Ground-state energy in 8 dimensions of matter with the softened repulsion 1/(r² + 1)⁶

Identical classical particles lie in 8 dimensions at mean density 1, with the pair energy v(r) = 1/(r² + 1)⁶. Bound e₀, the infimum of the energy per particle e over all periodic configurations, with any cell and any number of particles in it.

Bounds are rounded outwards (lower ones down, upper ones up). Gaps come from the printed bounds, and shares of the slack are rounded so that they add up.

The potential is a mixture of Gaussians, v = ∫ exp(−τr²) dμ with dμ = τ⁵ exp(−τ) dτ/Γ(6). Each is positive and has a positive transform, so it contributes at least the larger of 0 and [(π/τ)⁴ − 1]/2. So split v at τ = π into the narrow part s and the wide part w, with ŵ(k) = ∫₀^π (π/τ)⁴ exp(−π²k²/τ) dμ. Poisson summation gives
e = b + ½ Σ n s(r) + ½ Σ m ŵ(k),
where n is the mean number of partners at distance r, m ≥ 0 is the Bragg intensity at |k| > 0 (1 for each reciprocal vector of a lattice), and transforms use exp(−2πik·x). Both sums are nonnegative, as in Onsager's argument, so e₀ ≥ b = [ŵ(0) − w(0)]/2 ≈ (0.666461 − 0.098861)/2, which rounds down to 0.283800.

Crystals, with both sums taken over all shells and their tails bounded:
crystal | first two r (n) | ½ Σ n s | first two k (m) | ½ Σ m ŵ | e, at most
E₈ | 1.414 (240), 2 (2160) | 0.01530 | 1.414 (240), 2 (2160) | 0.01212 | 0.31122
D₈ | 1.297 (112), 1.834 (1136) | 0.02394 | 1.091 (16), 1.542 (368) | 0.02134 | 0.32908
D₈* | 1.091 (16), 1.542 (368) | 0.02897 | 1.297 (112), 1.834 (1136) | 0.01840 | 0.33117
A₈ | 1.233 (72), 1.743 (756) | 0.02917 | 1.082 (18), 1.431 (72) | 0.02483 | 0.33780
A₈* | 1.082 (18), 1.431 (72) | 0.03399 | 1.233 (72), 1.743 (756) | 0.02203 | 0.33982
ℤ⁸ | 1 (16), 1.414 (112) | 0.058093 | 1 (16), 1.414 (112) | 0.041042 | 0.38294
Carried to more digits, the first has e ≤ 0.311216360.

The sums can't both be small. For any radial Schwartz function g, Σ n g(r) − Σ m ĝ(k) = ĝ(0) − g(0), so g ≤ s and ĝ ≥ −ŵ give Cohn and Kumar's bound e₀ ≥ b + [ĝ(0) − g(0)]/2. One shell, the same in r and k, satisfies this identity for every cubic in x = πr² times e⁻ˣ if x² − 9x + 15 = 0 and n = m = eˣ/((1/2)x − 1). The larger root is x = 6.791, so r = 1.4703 and n = 371.5. A cubic can thus gain at most (371.5/2)(6.974×10⁻⁵ + 5.595×10⁻⁵), which rounds up to 0.0234. With x = πr² and y = πk², the transform takes x, x², x³ times e⁻ˣ to 4 − y, 20 − 10y + y², 120 − 90y + 18y² − y³ times e⁻ʸ. So
g = (−0.0147 + 0.00249x + 0.00585x² − 0.000672x³) e⁻ˣ has
ĝ = (0.03162 − 0.00051y − 0.006246y² + 0.000672y³) e⁻ʸ.
Interval arithmetic proves both inequalities for this pair, which gains 0.02316: e₀ ≥ 0.3069.

Optimized polynomials, verified in the same way. Gaps are relative to the correlation energy, 0.09465, by which the upper bound undercuts the 0.40587 of uncorrelated particles. The shells (uncertified) are the first with a weight over 0.001 in the relaxed optimum, the cheapest n, m ≥ 0 that obey Poisson's formula to that degree. No configuration need have them.
degree | r (n) | k (m) | lower bound | gap | seconds
3 | 1.47 (372) | 1.47 (372) | 0.30714 | 4.3% | 0.1
7 | 1.425 (262), 2.075 (3546) | 1.425 (262), 2.075 (3546) | 0.310472 | 0.79% | 0.2
11 | 1.417 (245), 2.02 (2488) | 1.417 (245), 2.02 (2488) | 0.311042 | 0.18% | 0.2
19 | 1.414 (240), 2.002 (2187) | 1.414 (240), 2.002 (2187) | 0.3112033 | 0.014% | 0.3
31 | 1.414 (240), 2 (2161) | 1.414 (240), 2 (2161) | 0.311215853 | 0.00054% | 0.7
So 0.311215853 ≤ e₀ ≤ 0.311216360. Cohn, Kumar, Miller, Radchenko and Viazovska proved the E₈ lattice optimal for every Gaussian, so it is the true ground state here.

On the E₈ crystal, the slack n (s − g)/2 or m (ŵ + ĝ)/2 of the last g is shared as under 0.1% at r = 1.414, 0.1% at r = 2, 0.2% at r = 2.449, under 0.1% at k = 1.414, under 0.1% at k = 2, 0.2% at k = 2.449 and 99.5% farther out.

With the g of degree 31, Σ n (s − g) is at most twice the gap of 5.07×10⁻⁷ in any configuration at least as good as the best crystal here. For r ≤ 1.15, s − g ≥ 0.00077, so a particle averages at most 0.0014 partners there, where an ideal gas has 12. For r ≤ 1.25, s − g ≥ 0.00015, so a particle averages at most 0.0068 partners there, where an ideal gas has 24. For 1.55 ≤ r ≤ 1.75, s − g ≥ 4.2×10⁻⁶, so a particle averages at most 0.25 partners there, where an ideal gas has 222.